Making a bootstrap see the offset charge of two capacitively coupled Josephson junctions

Superconducting islands 1 and 2 and the ground, 0, are joined by the junctions 1–0 and 1–2 (area 0.75). A junction of the default area, 1, has capacitance C and Josephson energy 0.25, in units of e²/2C. A further capacitance C joins 2–0. H = 4(n − g)ᵀc⁻¹(n − g) + V, where c is the capacitance matrix in units of C, nⱼ = −i ∂/∂φⱼ counts Cooper pairs, with no cut-off, the offset charges are g = (0.1, 0.5), and
  V = −0.25 cos φ₁ − 0.1875 cos(φ₁ − φ₂).
Bound the ground energy E₀.

Bounds, including those on the charging energy, ε and the shift, are rounded outwards (lower ones down, upper ones up). Gaps and percentages come from the printed numbers.

Here c = [1.75, −0.75; −0.75, 1.75], so the charging energy at g = 0 is 2.8n₁² + 2.4n₁n₂ + 2.8n₂². With the offsets it is 2.8n₁² + 2.4n₁n₂ + 2.8n₂² − 1.76n₁ − 3.04n₂ + 0.848. With uⱼ = exp(iφⱼ), n − g has the same commutators as n, so squares alone can't prove more than the ground energy at g = 0. But charges are integers, which makes each of these products P nonnegative:
  n₁(n₁ − 1), n₂(n₂ − 1), (n₁ + n₂)(n₁ + n₂ − 1), (n₁ − n₂)(n₁ − n₂ + 1)

Subtracting
  1.8n₂(n₂ − 1) + 0.6(n₁ + n₂)(n₁ + n₂ − 1)
leaves the charging energy 2.2n₁² + 1.2n₁n₂ + 0.4n₂² − 1.16n₁ − 0.64n₂ + 0.848, which is at least 0.5843 for all real n. Its offset can only raise the energy, so E₀ ≥ 0.5843 + min ε, where ε is the local energy of any exp F under 2.2n₁² + 1.2n₁n₂ + 0.4n₂² + V. Take
  F = 0.1 cos φ₁ + 0.11 cos(φ₁ − φ₂)
  ∂₁F = −0.1 sin φ₁ − 0.11 sin(φ₁ − φ₂)
  ∂₂F = 0.11 sin(φ₁ − φ₂)
  ε = −0.01947 − 0.03 cos φ₁ − 0.0176 cos φ₂ + 0.011 cos 2φ₁ − 0.0335 cos(φ₁ − φ₂) + 0.0176 cos(2φ₁ − φ₂) + 0.00847 cos(2φ₁ − 2φ₂)
A sum of squares proves ε ≥ −0.088, so E₀ ≥ 0.4963. On the charge states (−1, 1), (0, 0), (0, 1), (1, 0), (1, 1),
  H = [2.768, −0.09375, −0.125, 0, 0; −0.09375, 0.848, 0, −0.125, 0; −0.125, 0, 0.608, −0.09375, −0.125; 0, −0.125, −0.09375, 1.888, 0; 0, 0, −0.125, 0, 4.048],
and the vector (0.06, 0.06, 1, 0.08, 0.04) gives E₀ ≤ 0.5888.

Level L imposes ⟨O†O⟩ ≥ 0 on products of up to L of V's exponentials, or up to L − 1 and one charge, and ⟨O†PO⟩ ≥ 0 on products of up to L − 1. The duals are checked exactly. The gap is the distance to the best upper bound, relative to the shift E₀(g) − E₀(0) ≈ 0.604.

L | free moments | lower bound without P | with P | gap | seconds
1 | 15 | −0.035 | 0.530 | 0.094 | 0.02
2 | 67 | −0.01665 | 0.58681 | 2.3×10⁻⁴ | 0.1
3 | 167 | −0.01662308 | 0.58694676 | 6.3×10⁻⁷ | 2

A trial state with all |nⱼ| ≤ 15 gives E₀ ≤ 0.58694714. At g = 0, the last bound without P and a similar trial state put E₀(0) in [−0.01662308, −0.01662304], so the shift lies in [0.60356980, 0.60357022]. At level 2 the heaviest term with P is about 1.8 O†PO, with P = n₂(n₂ − 1) and O ≈ 1 + 0.1u₁⁻¹, rounded to tenths and without any smaller terms.

kept at level 2 (selected cases) | lower bound | part of the full gain
no P | −0.0167 | 0%
only ⟨P⟩ ≥ 0 | 0.5775 | 98.5%
only single islands' P | 0.5383 | 92.0%
only P = n₁(n₁ − 1) | 0.0057 | 3.7%
only P = n₂(n₂ − 1) | 0.5379 | 91.9%
only P = (n₁ + n₂)(n₁ + n₂ − 1) | 0.2978 | 52.1%
everything | 0.5868 | 100%

The last optimum without P has ⟨n⟩ = g, and its least ⟨P⟩ is ⟨n₂(n₂ − 1)⟩ = −0.25, which no integer charge allows.

As the first offset varies:

g₁ | E₀, from level 2 and a trial state
0 | [0.66438, 0.66498]
0.2 | [0.54961, 0.54975]
0.3 | [0.56497, 0.56517]
0.4 | [0.62738, 0.62770]